Is there a gap in a qutrit chain with the moves 002 ↔ 200, 112 ↔ 121 and 221 ↔ 222?

Each site of an infinite chain has the states |0⟩, |1⟩, |2⟩, and H = Σhᵢ, where hᵢ acts on 3 consecutive sites as P₁ + 2P₂ + 2P₃, with orthogonal projectors on
P₁: |002⟩ + |200⟩
P₂: 2|112⟩ − |121⟩
P₃: |221⟩ − 2|222⟩
Bound Δ, the infimum of the positive spectrum over all finite defects and domain walls between zero-energy states.

Lower bounds on the levels εₘ are rounded down.

The moves conserve the count N(1) + N(2). Up to period 3, the repeating patterns on which no term acts are 0, 1, 01, 02, 001, 011, 012, 021 and 022.

On 4 sites, h₁+h₂ splits the strings on which it acts into connected classes:
0002 0200 (and 3 more with this spectrum): [[1,1], [1,1]]/2, eigenvalues 0, 1
0022 2002 2200: [[1,1,0], [1,2,1], [0,1,1]]/2, eigenvalues 0, 1/2, 3/2
0112 0121 (and 6 more with this spectrum): [[8,−4], [−4,2]]/5, eigenvalues 0, 2
1112 1121 1211: [[8,−4,0], [−4,10,−4], [0,−4,2]]/5, eigenvalues 0, 6/5, 14/5
2211 2212 2221 2222: [[2,0,−4,0], [0,2,0,−4], [−4,0,10,−4], [0,−4,−4,16]]/5, characteristic polynomial x(x − 2)(5x² − 20x + 4), eigenvalues 0, (10 − 4√5)/5, 2, (10 + 4√5)/5

On 5 sites, h₁+h₂+h₃ has these lowest classes:
00221 00222 20021 20022 22001 22002 22100 22200: [[9,−8,5,0,0,0,0,0], [−8,21,0,5,0,0,0,0], [5,0,10,0,5,0,0,0], [0,5,0,10,0,5,0,0], [0,0,5,0,5,0,0,0], [0,0,0,5,0,10,0,5], [0,0,0,0,0,0,4,−8], [0,0,0,0,0,5,−8,21]]/10, characteristic polynomial x(40x⁷ − 360x⁶ + 1258x⁵ − 2158x⁴ + 1895x³ − 803x² + 136x − 4), eigenvalues 0, 0.0367, 0.354, 0.578, 1.28, …
11122 11212 11221 11222 12112 12121 12122: [[8,−4,0,0,0,0,0], [−4,10,0,0,−4,0,0], [0,0,10,−4,0,−4,0], [0,0,−4,16,0,0,−4], [0,−4,0,0,10,−4,0], [0,0,−4,0,−4,4,0], [0,0,0,−4,0,0,2]]/5, characteristic polynomial x(125x³ − 700x² + 1020x − 176)(125x³ − 800x² + 1420x − 704), eigenvalues 0, 0.199, 0.845, 1.75, 2.25, …
22111 22112 22121 22122 22211 22212 22221 22222: [[2,0,0,0,−4,0,0,0], [0,10,−4,0,0,−4,0,0], [0,−4,4,0,0,0,−4,0], [0,0,0,2,0,0,0,−4], [−4,0,0,0,10,0,−4,0], [0,−4,0,0,0,10,0,−4], [0,0,−4,0,−4,0,18,−4], [0,0,0,−4,0,−4,−4,24]]/5, eigenvalues 0.00151, 0.152, 0.275, 1.40, …

Lower bounds. Let εₘ be the least nonzero level of m consecutive terms with open ends. Terms more than 2 apart commute, so their products are ≥ 0, and ‖h‖ ≤ 2. Squaring the block and adding its translates, as Knabe did, then gives Δ ≥ (mεₘ − 2² × 2)/(m − 2), which no length below makes positive. A semidefinite program also looks for a γ for which H² − γH splits into positive m-term pieces and positive distant products, so Δ ≥ γ.
m | largest matrix | εₘ ≥ | in the class of | unknowns in the program | γ | seconds
3 | 8 | 0.00150 | 22111 | 23 | fails (≈ −2.1) | 0.06
4 | 20 | 0.00150 | 022111 | 166 | fails (≈ −0.69) | 0.2
5 | 48 | 0.000686 | 0022111 | – | not run | 0.1
6 | 112 | 0.000686 | 00022111 | – | not run | 0.3

Upper bounds. H maps a finite defect in such patterns only to other shapes and positions of it, and any positive level among these is at least Δ (z is the Bloch phase per step, tried at ±1). A search of hundreds of defects for low levels gave these examples:
- …000 1002 111… and …000 1200 111… form a closed class, which stays in place. On it 2H = [[1,1], [1,1]]. Here there is 1 zero mode, and the next level is 1.
- …111 2 111… only hops, in steps of 1. On it 5H = 10 − 4z − 4z⁻¹. At z = 1 this is 2/5.
- …000 2 000… only hops, in steps of 2. On it 2H = 2 + z + z⁻¹. Its rank is 0 at z = −1 but 1 at z = 1. So a band rises continuously from zero, as about 2.0 times the squared change in wave number.

Hence Δ = 0, and no block of any length could give a positive bound.